Handy–Bessis bounds for the well x⁶ − 0.1x⁴ + 0.1x²

A particle on the whole line has H = p² + V, with V = x⁶ − 0.1x⁴ + 0.1x² and ħ = 2m = 1. Bound the lowest level, E₀.

Bounds, including derived ones, are rounded outwards (lower ones down, upper ones up). Widths come from the printed numbers.

The lowest state has no node, so μₜ = ∫xᵗψ dx are the moments of a positive measure. For a test function h, (H − E)h = R with
  R = −h″ + (x⁶ − 0.1x⁴ + 0.1x² − E)h.
At E = E₀, ∫Rψ dx = 0. Taking h = xᵗ for even t gives
  μₜ₊₆ − 0.1μₜ₊₄ + 0.1μₜ₊₂ − Eμₜ − t(t − 1)μₜ₋₂ = 0
With μ₀ = 1, in terms of E, μ₂ and μ₄,
  μ₆ = E − 0.1μ₂ + 0.1μ₄
  μ₈ = 2 + 0.1E − 0.01μ₂ + Eμ₂ − 0.09μ₄
  μ₁₀ = 0.2 − 0.09E + 12.009μ₂ + 0.1Eμ₂ − 0.019μ₄ + Eμ₄
  μ₁₂ = (−1800 − 190E + 10000E² + 12019μ₂ − 1900Eμ₂ + 300071μ₄ + 2000Eμ₄)/10000
  μ₁₄ = (−3800 + 5800710E + 20000E² − 668071μ₂ − 3900Eμ₂ + 100000E²μ₂ + 860261μ₄ − 17000Eμ₄)/100000

Their Hankel matrix must be positive. For instance,
  μ₂μ₆ − μ₄² = Eμ₂ − 0.1μ₂² + 0.1μ₂μ₄ − μ₄² ≥ 0
  μ₄μ₈ − μ₆² = −E² + 0.2Eμ₂ + 2μ₄ − 0.1Eμ₄ − 0.01μ₂² + 0.01μ₂μ₄ + Eμ₂μ₄ − 0.1μ₄² ≥ 0
Where that fails, some h has R > 0, which the integral above forbids at E₀. At E = 0.9,
  h = x⁴ − 7x² + 13.4
  h″ = 12x² − 14
  R = x¹⁰ − 7.1x⁸ + 14.2x⁶ − 2.94x⁴ − 4.36x² + 1.94
R is positive, with minimum 0.39 at x ≈ ±0.703. As h > 0 too, the local energy E + R/h exceeds E, and E₀ > 0.9 (Barta).
At E = 1.4,
  h = x⁶ − 15x⁴ + 74x² − 107
  h″ = 30x⁴ − 180x² + 148
  R = x¹² − 15.1x¹⁰ + 75.6x⁸ − 117.3x⁶ + 9.1x⁴ + 65.7x² + 1.8
R is positive, with minimum 1.8 at x = 0. Here h changes sign at x ≈ ±1.58. Kept only where h < 0, so that hR < 0, the test function is a trial state of energy below E, so E₀ < 1.4.
The table has the best bounds found as more moments are used, each with an exactly checked h. Diagonalization guides the search for E. The interval's width is relative to the first excitation energy, E₁ − E₀ ≈ 3.18.

moments up to | largest parity block | E₀ | width | seconds
x⁶ | 2 | ≥ −0.1 | — | 0.02
x⁸ | 3 | ≥ −0.1 | — | 0.02
x¹⁰ | 3 | ≥ 0.97 | — | 0.02
x¹² | 4 | [1.03, 1.36] | 0.10 | 0.02
x¹⁴ | 4 | [1.03, 1.187] | 0.049 | 0.02
x¹⁶ | 5 | [1.111, 1.187] | 0.024 | 0.03
x²⁰ | 6 | [1.136, 1.1530] | 0.0053 | 0.04
x²⁴ | 7 | [1.1505, 1.1528] | 7.2×10⁻⁴ | 0.06
x²⁸ | 8 | [1.15098, 1.15124] | 8.2×10⁻⁵ | 0.07
x³² | 9 | [1.151099, 1.151137] | 1.2×10⁻⁵ | 0.08
x⁴⁰ | 11 | [1.15113046, 1.15113120] | 2.3×10⁻⁷ | 0.1

Any positive factor may multiply both the measure and the test function, which changes the recursion. With moments up to x¹², and factors scaled to the diagonalized state's size:

factor | E₀ | width
exp(−0.3x²) | [1.09, 1.47] | 0.12
exp(−x²) | [0.95, 1.199] | 0.078
exp(−2x²) | [1.119, 1.48] | 0.11
exp(−0.2x⁴) | [0.91, 1.25] | 0.11
exp(−0.5x⁴) | ≤ 1.45 | —
exp(−1.3x⁴) | ≤ 1.8 | —

With the factor exp(−x²),
  R = −h″ + 4xh′ + (x⁶ − 0.1x⁴ − 3.9x² + 2 − E)h
  μₜ₊₆ − 0.1μₜ₊₄ − 3.9μₜ₊₂ + [2(2t + 1) − E]μₜ − t(t − 1)μₜ₋₂ = 0
At E = 1.12,
  h = x⁸ − 6.4x⁶ + x⁴ + 27x² + 62.2
  h′ = 8x⁷ − 38.4x⁵ + 4x³ + 54x
  h″ = 56x⁶ − 192x⁴ + 12x² + 54
  R = x¹⁴ − 6.5x¹² − 2.26x¹⁰ + 84.74x⁸ − 159.632x⁶ + 97.36x⁴ − 14.82x² + 0.736
R is positive, with minimum 0.076 at x ≈ ±0.313. Also h > 0, so E₀ > 1.12.
At E = 1.22,
  h = x⁶ + 0.6x⁴ − 5.7x² − 14
  h′ = 6x⁵ + 2.4x³ − 11.4x
  h″ = 30x⁴ + 7.2x² − 11.4
  R = x¹² + 0.5x¹⁰ − 9.66x⁸ + 9.01x⁶ + 3.698x⁴ − 2.646x² + 0.48
R is positive, with minimum 0.15 at x ≈ ±0.478. Here h changes sign at x ≈ ±1.72, so E₀ < 1.22.

moments up to | E₀ with this factor | width | seconds
x⁶ | ≥ −1.1 | — | 0.02
x⁸ | [0.94, 2.5] | 0.49 | 0.03
x¹⁰ | [0.94, 1.37] | 0.14 | 0.02
x¹² | [0.95, 1.199] | 0.078 | 0.02
x¹⁴ | [1.125, 1.199] | 0.023 | 0.02
x¹⁶ | [1.143, 1.177] | 0.011 | 0.02
x²⁰ | [1.1484, 1.1524] | 0.0013 | 0.03
x²⁴ | [1.15098, 1.15137] | 1.2×10⁻⁴ | 0.04
x²⁸ | [1.151114, 1.151152] | 1.2×10⁻⁵ | 0.05
x³² | [1.1511265, 1.1511320] | 1.7×10⁻⁶ | 0.07
x⁴⁰ | [1.15113084, 1.15113094] | 3.1×10⁻⁸ | 0.09

Perturbation theory about the oscillator 4x², whose lowest state is exp(−x²), multiplies that state by 1 + h₁ + h₂ + …, with
  h₁ = (729x² − 138x⁴ − 80x⁶)/1920
  h₂ = (402975x² + 445797x⁴ − 139572x⁶ − 32076x⁸ + 33600x¹⁰ + 6400x¹²)/7372800
Its partial sums, of the terms as rounded, compare with the best bounds on E₀ as follows.

order | energy term | sum | (sum − nearer bound)/(E₁ − E₀)
0 and 1 | 397/320 ≈ 1.2406 | 1.2406 | 0.028
2 | −1791/16384 ≈ −0.1093 | 1.1313 | −0.0062
3 | ≈ 0.1466 | 1.2779 | 0.040
4 | ≈ −1.0231 | 0.2548 | −0.28
5 | ≈ 10.1766 | 10.4314 | 2.9
6 | ≈ −142.9644 | −132.5330 | −42

Let E* be the lowest level for odd states. With test functions x exp(−x²) h,
  R = −h″ + (4x − 2x⁻¹)h′ + (x⁶ − 0.1x⁴ − 3.9x² + 6 − E)h
  μₜ₊₆ − 0.1μₜ₊₄ − 3.9μₜ₊₂ + [2(2t + 3) − E]μₜ − t(t + 1)μₜ₋₂ = 0
  μ₆ = −6 + E + 3.9μ₂ + 0.1μ₄
  μ₈ = 5.4 + 0.1E − 13.61μ₂ + Eμ₂ + 3.91μ₄
  μ₁₀ = −22.86 + 3.91E + 33.849μ₂ + 0.1Eμ₂ − 21.219μ₄ + Eμ₄
At E = 4.29,
  h = x⁸ − 5x⁶ − 2x⁴ + 16.3x² + 59.6
  h′ = 8x⁷ − 30x⁵ − 8x³ + 32.6x
  h″ = 56x⁶ − 150x⁴ − 24x² + 32.6
  R = x¹⁴ − 5.1x¹² − 5.4x¹⁰ + 69.71x⁸ − 134.78x⁶ + 105.05x⁴ − 34.167x² + 4.116
R is positive, with minimum 0.23 at x ≈ ±0.555. Also h > 0, so E* > 4.29.
At E = 4.4,
  h = x¹⁰ − 14x⁸ + 53x⁶ + 20x⁴ − 144x² − 530
  h′ = 10x⁹ − 112x⁷ + 318x⁵ + 80x³ − 288x
  h″ = 90x⁸ − 784x⁶ + 1590x⁴ + 240x² − 288
  R = x¹⁶ − 14.1x¹⁴ + 50.5x¹² + 110.9x¹⁰ − 933.1x⁸ + 1771.2x⁶ − 1259.4x⁴ + 284.6x² + 16
R is positive, with minimum 4.7 at x ≈ ±0.813. Here h changes sign at x ≈ ±1.96, so E* < 4.4.
Moments up to x⁴⁰ put E* in [4.33234200, 4.33234225], and E* − E₀ in [3.18121106, 3.18121141].